Ground-state conditions that use the Hamiltonian: 8 electrons in 6 orbitals of CrF₆ with its Cr–F7 bond stretched to 2.15 Å

CrF₆, octahedral at the metal, with its Cr–F7 bond stretched from 1.83 to 2.15 Å. Bond lengths in Å: Cr–F2, Cr–F3, Cr–F4, Cr–F5, Cr–F6 1.83. We keep 8 electrons in 6 localized RHF/6-31G orbitals, and freeze the other 70. Filled in the mean field: 1 = σ(Cr–F3), 2 = pz(F6) + pz(F7), 3 = σ(Cr–F7), 4 = px(F7). Empty: 5 = dxy(Cr) + p(F2) − p(F3) + p(F4) − p(F5), 6 = σ*(F6–Cr–F7).

H = Σ h_pq E_pq + ½ Σ (pq|rs)(E_pq E_rs − δ_qr E_ps), where E_pq = a_p†a_q + b_p†b_q, and a and b annihilate up and down electrons. Our bounds are for this finite model, defined by these rounded integrals, with h_pq = h_qp, (pq|rs) = (qp|rs) = (rs|pq) and all others zero. Repulsion integrals under 8 were replaced by their mean field. All energies are in millihartree.
h11 = −3135, h22 = −2932, h33 = −3500, h44 = −3490, h55 = −2577, h66 = −2943, h12 = −53, h13 = −15, h14 = 7, h15 = −80, h16 = −84, h23 = −20, h25 = −7, h26 = −298, h36 = −101, h56 = −47
(11|11) = 716, (11|22) = 246, (11|33) = 315, (11|44) = 217, (11|55) = 384, (11|66) = 294, (22|22) = 628, (22|33) = 315, (22|44) = 243, (22|55) = 269, (22|66) = 391, (33|33) = 559, (33|44) = 477, (33|55) = 389, (33|66) = 443, (44|44) = 905, (44|55) = 210, (44|66) = 404, (55|55) = 463, (55|66) = 341, (66|66) = 412
(13|13) = 14, (15|15) = 97, (16|16) = 30, (23|23) = 71, (26|26) = 156, (34|34) = 19, (35|35) = 10, (36|36) = 172, (46|46) = 15, (56|56) = 26
(11|12) = −16, (11|13) = −40, (11|15) = −129, (11|16) = −86, (11|23) = −28, (11|25) = 8, (11|26) = 23, (11|36) = −60, (11|56) = 46, (22|12) = −16, (22|15) = 26, (22|16) = 21, (22|23) = −68, (22|26) = −171, (22|36) = −20, (33|12) = 23, (33|15) = 67, (33|16) = 42, (33|26) = 107, (33|36) = −46, (44|12) = 39, (44|13) = 55, (44|15) = 11, (44|16) = 53, (44|23) = 144, (44|26) = 162, (44|36) = 190, (55|13) = −30, (55|15) = 50, (55|23) = −56, (55|26) = 35, (55|36) = −122, (66|12) = 10, (66|15) = 40, (66|16) = 29, (66|26) = 18, (66|36) = −16
(12|15) = 10, (12|16) = 8, (12|23) = 12, (12|26) = 22, (12|36) = 10, (13|23) = 24, (13|26) = 11, (13|36) = 40, (15|16) = 46, (15|23) = −18, (15|26) = 10, (15|36) = −42, (15|56) = −15, (16|26) = 11, (23|26) = 56, (23|36) = 96, (24|34) = 11, (24|46) = 10, (26|36) = 26, (34|46) = 16

We want to raise a lower bound on the energy E of the lowest singlet by using that it is an eigenstate, and not just any state. The variational 2-RDM (two-electron reduced density matrix) lower bound, or bootstrap, is a semidefinite program. Its unknowns are the one- and two-body moments (expectation values), and it minimizes ⟨H⟩ under conditions that the true state meets. The moments that it finds, the minimizer, need not be those of any state. They can be taken real, and averaged over spin rotations. We start with the sum rules ⟨N⟩ = 8, ⟨E_pq N⟩ = 8⟨E_pq⟩ and ⟨S²⟩ = 0, and with ⟨O†O⟩ ≥ 0 for every O that removes two electrons (the P condition), adds two (Q) or moves one (G). We first tried the removal, attachment and spin-flip conditions below on top of P, Q and G, with thresholds just under the exact ones, and together they closed 15% of the gap. At each step we try further conditions, going on to larger ones, up to a limit, if none gains much. We shortlist them by their results, and from that list keep the cheapest that gains at least half as much as the best.

For orbital 1, say, α1 = a1†a1, β1 = b1†b1, α1′ = 1 − α1, n1 = E11, m1 = 2 − n1, S1 is its spin, and z1 projects on zero occupation. A configuration lists the number of electrons in each orbital. The upper bound comes from a trial state, here the lowest singlet eigenvector, at −16365.146. Its main configurations, with their weights rounded down, are 222200 84.0%, 220202 4.5%, 202202 4.3%, 211202 4.2%, 022220 0.63%, 221201 0.58%. Numbers are computed in floating point unless they are called proved. Proved bounds are rounded outwards. Unproved energies and gains can be off by 1 in their last digit, as we round them so that they add up. Working uses the printed numbers, an expectation value given without working uses the unrounded moments, and a 0 may be a small number rounded.

Erdahl's T1 condition is ⟨O†O + OO†⟩ ≥ 0 for any sum O of products of three annihilators. The three-body terms cancel.
If O takes the state into sectors whose energies are all at least E + Δ, then ⟨O†[H, O]⟩ ≥ Δ⟨O†O⟩. With O a combination of single annihilators (removal) or creators (attachment), this is a matrix condition on the two-body moments, as in the extended Koopmans theorem. For spin flips, O is a combination of the a_p†b_q, and we add the same inequality for O†, which cancels the three-body terms.

We need proved thresholds Δ. The trial state proves E ≤ −16365.145, and P, Q, G and all of T1 prove these bounds on the neighbouring sectors, all rounded outwards.
Removing an electron gives a doublet, at least −15808.567. So removal energies are at least −15808.567 − (−16365.145) ≥ 556.
Adding an electron gives a doublet, at least −16551.648. So attachment energies are at least −16551.648 − (−16365.145) ≥ −187.
Flipping a spin gives a triplet, at least −16331.699. So spin-flip energies are at least −16331.699 − (−16365.145) ≥ 33.

Step 1. P, Q and G give −16367.654, which leaves a gap of 2.508. We show a few of the moments, rounded, in units of 10⁻⁴. We mostly pick ones that differ a lot from the trial state's, or that a test below depends on.
moment | meaning | trial state | minimizer
m4 | holes in px(F7) | 4 | 91
n5 | electrons in orbital 5 | 245 | 378
n5n6 | electrons in orbital 5 times electrons in σ*(F6–Cr–F7) | 117 | 328
S4·S5 | spin correlation of px(F7) and orbital 5 | 0 | −65
E62² | a pair from orbital 2 to σ*(F6–Cr–F7) | −3845 | −3966
E63² | a pair from σ(Cr–F7) to σ*(F6–Cr–F7) | −3959 | −4097
E34E42 | electrons from px(F7) to σ(Cr–F7) and from orbital 2 to px(F7) | 0 | 27
Against the trial state, the minimizer changes the terms of H that move no electrons by +5.31. Among the others, it saves most on moving a pair from σ(Cr–F7) to σ*(F6–Cr–F7) (−2.37), then a pair from orbital 2 to σ*(F6–Cr–F7) (−1.88), then two electrons from σ(Cr–F3) and σ(Cr–F7) to orbital 5 and σ*(F6–Cr–F7) (−1.31).

The largest Δ at which each condition holds in the trial state is 717 for removal, −167 for attachment and 36 for spin flips, and in the minimizer 718, −165 and −1. That leaves out the eigenvectors of the right-hand side's matrix with eigenvalues under 0.0001.

At each step we search separately for broken removal, attachment and spin-flip inequalities, and reserve up to two numbered tests for them in this step, and up to one in each later step, even if other kinds of test promise more. To find the other numbered tests, we scan thousands of simple inequalities at the minimizer, and pick a few that it breaks, favouring short ones with a large estimated gain.

(1) This tests the energy of flipping a spin in px(F7), with O = a4†b4. We write out the commutator's largest terms, with the moments as plain numbers, and add the others last.
⟨[O†, [H, O]]⟩ = ⟨(44/3) E32m4 − (88/3) E34E42 − (80/3) E64E42 + (152/3) S3·S4 − (128/3) E64E43 + (64/3) E63m4 − 7 E41 + …⟩ = (44/3)(0.006) − (88/3)(0.0027) − (80/3)(0.0019) + (152/3)(−0.0007) − (128/3)(−0.0007) + (64/3)(0.0013) − 7(−0.0019) + 0.01 ≈ 0
⟨O†O + OO†⟩ = ⟨m4 − 2 z4⟩ = 0.0088
With Δ = 33, ⟨[O†, [H, O]]⟩ − Δ⟨O†O + OO†⟩ = 0 − 33(0.0088) ≈ −0.29, which is impossible. The trial state gives 0.

T2 is like T1, but for products of a creator followed by two annihilators. Braces limit O to some orbitals. Three sets in braces give the orbitals for each of O's three factors.
A condition's cost is its number of Lagrange multipliers: one for an equation or inequality, and r(r + 1)/2 for each spin block with r rows, which makes 2034 for P, Q and G. Its least eigenvalue is that of its matrix at the current minimizer, in the moments' units, with a row for each distinct product of operators. Its gain is the rise in the bound when we add it and solve again.
To search for good orbitals for a type of condition, we estimate the gains of many choices, solve with up to three of the most promising, and list the best. Other candidates may just take the orbitals of a numbered test. In all we solve with 10 conditions, and list 6.
condition | cost | least eigenvalue | gain
(1) alone | 1 | – | 0.372
removal energies ≥ 556 | 21 | – | 0.000
attachment energies ≥ −187 | 21 | – | 0.000
T1 on {1,2,3} | 37 | 8436 | 0.000
T2 on {4}†{1,2,5}{3,5,6} | 189 | −17 | 0.078
spin-flip energies ≥ 33 | 666 | – | 0.382
We keep (1) alone, and the gap falls to 2.136.

Step 2.
moment | meaning | trial state | minimizer
n5 | electrons in orbital 5 | 245 | 345
m1n5 | holes in σ(Cr–F3) times electrons in orbital 5 | 408 | 488
n5n6 | electrons in orbital 5 times electrons in σ*(F6–Cr–F7) | 117 | 279
E63² | a pair from σ(Cr–F7) to σ*(F6–Cr–F7) | −3959 | −4060
E61E53 | electrons from σ(Cr–F3) to σ*(F6–Cr–F7) and from σ(Cr–F7) to orbital 5 | −673 | −1014

(2) This tests the amplitude for moving an electron from σ(Cr–F3) to orbital 2 with the T2 operators u = b6†a1a5, v = b1†a1a6 and w = b6†a2a5, writing (u,v) for ⟨u†v + vu†⟩.
(u,u) = ⟨α1α5β6′ + α1′α5′β6⟩ = ⟨½ n5 − ¼ m1n5 + ¼ m1n6 − ¼ n5n6 + ⅓ S1·S5 + ⅓ S1·S6 + ⅓ S5·S6⟩ = ½(345) − ¼(488) + ¼(256) − ¼(279) + ⅓(−58) + ⅓(−27) + ⅓(−27) ≈ 7.4
(v,v) = ⟨α1β1′α6 + α1′β1α6′⟩ = ⟨½ m1 − z1 + ⅔ S1·S6⟩ = ½(347) − 117 + ⅔(−27) = 38.5
(w,w) = ⟨α2α5β6′ + α2′α5′β6⟩ = ⟨½ n5 − ¼ m2n5 + ¼ m2n6 − ¼ n5n6 + ⅓ S2·S5 + ⅓ S2·S6 + ⅓ S5·S6⟩ = ½(345) − ¼(107) + ¼(2686) − ¼(279) + ⅓(−12) + ⅓(−1) + ⅓(−27) ≈ 734
(u,v) = ⟨−a6†b6†b1a5⟩ = ⟨−½ E61E65⟩ = −½(−38) = 19
(u,w) = ⟨a2†a1α5 − a2†a1β6⟩ = ⟨⅙ E21n5 − ⅓ E21n6 − ⅙ E51E25 − ⅙ E61E26⟩ = ⅙(−29) − ⅓(−410) − ⅙(21) − ⅙(200) = 95
(v,w) = 0
For O = 8u − 3v − w, (O,O) = 64(7.4) + 9(38.5) + 734 − 48(19) − 16(95) + 6(0) ≈ −878, which is impossible. The trial state gives 328. Mixing in 878/1206 ≈ 73% of the trial state would repair it, so alone it can close at most that much of the gap.

T2′ extends T2 by letting each of its two squares add its own single annihilators, on any of the same orbitals, to O. The stability condition is ⟨[O†, [H, O]]⟩ ≥ 0 for every combination O of the E_pq, which keeps N and S and so can't lower the energy.
We solve with 29 conditions, and list 12. From a long list like this one we also drop some at random, but never the best of all.
condition | cost | least eigenvalue | gain
(2) alone | 1 | – | 0.028
attachment energies ≥ −187 | 21 | – | 0.000
removal energies ≥ 556 | 21 | – | 0.000
T1 on {2,3,6} | 37 | −7.6 | 0.010
T1 on {1,2,3,6} | 220 | −32 | 0.194
T1 on {3,6}{1,2,5,6}{1,3,5,6} | 510 | −30 | 0.350
T2′ on {2,3,6} | 606 | −16 | 0.135
stability condition | 666 | – | 0.000
spin-flip energies ≥ 33 | 666 | – | 0.010
T1 on {1,2,3,5,6} | 875 | −46 | 0.866
T2′ on {1,2,3}†{3,6}{1,2,3,6} | 1110 | −34 | 0.466
T2 on {2,3,6}†{1,5}{1,2,3,6} | 1266 | −39 | 0.749
The last addition has cut the gain of spin-flip energies ≥ 33 from 0.382 to 0.010. We keep T1 on {1,2,3,5,6}, and the gap falls to 1.270.

Step 3. The unit is now 10⁻⁵.
moment | meaning | trial state | minimizer
m4 | holes in px(F7) | 38 | 162
n5 | electrons in orbital 5 | 2446 | 3033
z4 | px(F7) empty | 11 | 35
m2n5 | holes in orbital 2 times electrons in orbital 5 | 258 | 648
E61E53 | electrons from σ(Cr–F3) to σ*(F6–Cr–F7) and from σ(Cr–F7) to orbital 5 | −6726 | −8093

(3) This tests the energy of adding an electron to px(F7), with O = a4†.
⟨O†[H, O]⟩ = ⟨−365 m4 + 198.25 m4n6 − 905 z4 − 7.5 E64² + 105 m4n5 − 233.75 m3m4 − 108.5 m1m4 + …⟩ = −365(0.00162) + 198.25(0.00265) − 905(0.00035) − 7.5(−0.03436) + 105(0.00207) − 233.75(0.00064) − 108.5(0.00093) + (−0.041) ≈ −0.199
⟨O†O⟩ = ⟨½ m4⟩ = 0.00081
With Δ = −187, ⟨O†[H, O]⟩ − Δ⟨O†O⟩ = −0.199 + 187(0.00081) ≈ −0.048, which is impossible. The trial state gives 0.02. So alone it can close at most 0.048/0.068 ≈ 71% of the gap.

We can ask that a few orbitals have a positive reduced density matrix, with only the electron numbers and spins that the other orbitals can complete. Its higher moments are new unknowns, shared with any other condition on those orbitals. A density matrix has a row for each allowed state. Higher moments are chosen to make the least eigenvalue as large as possible, even where kept conditions share them.
We solve with 13 conditions, and list 10.
condition | cost | least eigenvalue | gain
(3) alone | 1 | – | 0.007
attachment energies ≥ −187 | 21 | – | 0.014
removal energies ≥ 556 | 21 | – | 0.000
density matrix of {1,2,5,6} | 507 | −7.1 | 0.414
spin-flip energies ≥ 33 | 666 | – | 0.043
T1 on {1,2,3,4,6} | 875 | −12 | 0.002
T2 on {3,6}†{1,5,6}{1,2,3,6} | 991 | −97 | 0.166
T2 on {2,3,6}†{1,5}{1,2,3,6} | 1266 | −131 | 0.192
all of T1 | 2695 | −41 | 0.095
T2 on {2,3,6}†{1,2,3,6}{1,3,5,6} | 2880 | −169 | 0.395
The last addition has raised the gain of attachment energies ≥ −187 from 0.000 to 0.014. We keep the density matrix of {1,2,5,6}, and the gap falls to 0.856.

Step 4. The unit is now 10⁻⁴.
moment | meaning | trial state | minimizer
m4 | holes in px(F7) | 4 | 15
n5 | electrons in orbital 5 | 245 | 282
n5n6 | electrons in orbital 5 times electrons in σ*(F6–Cr–F7) | 117 | 155
E63² | a pair from σ(Cr–F7) to σ*(F6–Cr–F7) | −3959 | −3991
E51E63 | electrons from σ(Cr–F3) to orbital 5 and from σ(Cr–F7) to σ*(F6–Cr–F7) | 1069 | 1184
Against the trial state, the minimizer changes the terms of H that move no electrons by +1.81. Among the others, it saves most on moving two electrons from σ(Cr–F3) and σ(Cr–F7) to orbital 5 and σ*(F6–Cr–F7) (−0.96), then a pair from σ(Cr–F7) to σ*(F6–Cr–F7) (−0.54), then an electron from σ(Cr–F7) to σ*(F6–Cr–F7) (−0.48).

We solve with 9 conditions, and list 6.
condition | cost | least eigenvalue | gain
removal energies ≥ 556 | 21 | – | 0.000
attachment energies ≥ −187 | 21 | – | 0.007
T2 on {3,6}†{1,5}{1,2,3,6} | 570 | −5.4 | 0.061
spin-flip energies ≥ 33 | 666 | – | 0.035
T1 on {1,2,3,4,6} | 875 | −0.35 | 0.001
T2 on {2,3,6}†{1,2,3,6}{1,3,5,6} | 2880 | −7.9 | 0.238
We keep T2 on {2,3,6}†{1,2,3,6}{1,3,5,6}, and the gap falls to 0.618.

Step 5.
moment | meaning | trial state | minimizer
m1 | holes in σ(Cr–F3) | 308 | 323
m4 | holes in px(F7) | 4 | 12
n5 | electrons in orbital 5 | 245 | 277
E63 | an electron from σ(Cr–F7) to σ*(F6–Cr–F7) | −751 | −738
E51E63 | electrons from σ(Cr–F3) to orbital 5 and from σ(Cr–F7) to σ*(F6–Cr–F7) | 1069 | 1196

We solve with 9 conditions, and list 7.
condition | cost | least eigenvalue | gain
removal energies ≥ 556 | 21 | – | 0.000
attachment energies ≥ −187 | 21 | – | 0.000
spin-flip energies ≥ 33 | 666 | – | 0.021
density matrices of {1,3,5,6} and {2,3,4,6} | 1014 | −0.49 | 0.365
all of T1 | 2695 | −2.8 | 0.034
T2 on {1,2,3,4,6}†{1,3,5}{3,5,6} | 2950 | −3.6 | 0.055
T2′ on {1,2,3,5,6}†{3,5,6}{1,2,3,5,6} | 7705 | −16 | 0.494
We keep the density matrices of {1,3,5,6} and {2,3,4,6}, and the gap falls to 0.253.

How much does the threshold matter? The least spin-flip energy, from the sectors' lowest eigenvalues, is 35.1. We impose the spin-flip condition with several thresholds, valid or not.
Δ | bound at the start | with our other additions
−167 | −16367.654 | −16365.399
33 | −16367.272 | −16365.384
40 | −16367.170 | −16365.253
65 | −16353.858 | −16345.095
135 | over 100 above the trial state | over 100 above the trial state
From Δ = 65 on, a result lies above the trial state's −16365.146. So a threshold that is only guessed can give a false bound.

Our five additions cost 5277. Leaving out each addition in turn would lose 0.035, 0.045, 0.105, 0.075 and 0.365. For comparison, P, Q and G leave 2.508 alone, or 0.029 with all of T2′.

For the conditions that we kept, the Lagrange multipliers write H as a constant plus terms with nonnegative expectation values (a sum-of-squares certificate, too long to print). Rounding them and the trial state, checking in exact arithmetic and rounding the result outwards proves −16365.400 ≤ E ≤ −16365.145.
Evaluating the certificate in the trial state shows where the remaining gap is, rounded so as to add up: 0.050 in Q, 0.089 in G, 0.007 in (1), 0.037 in T1 on {1,2,3,5,6}, 0.009 in the density matrix of {1,2,5,6}, 0.034 in T2 on {2,3,6}†{1,2,3,6}{1,3,5,6} and 0.027 in the density matrices of {1,3,5,6} and {2,3,4,6}. The other condition has under 0.001.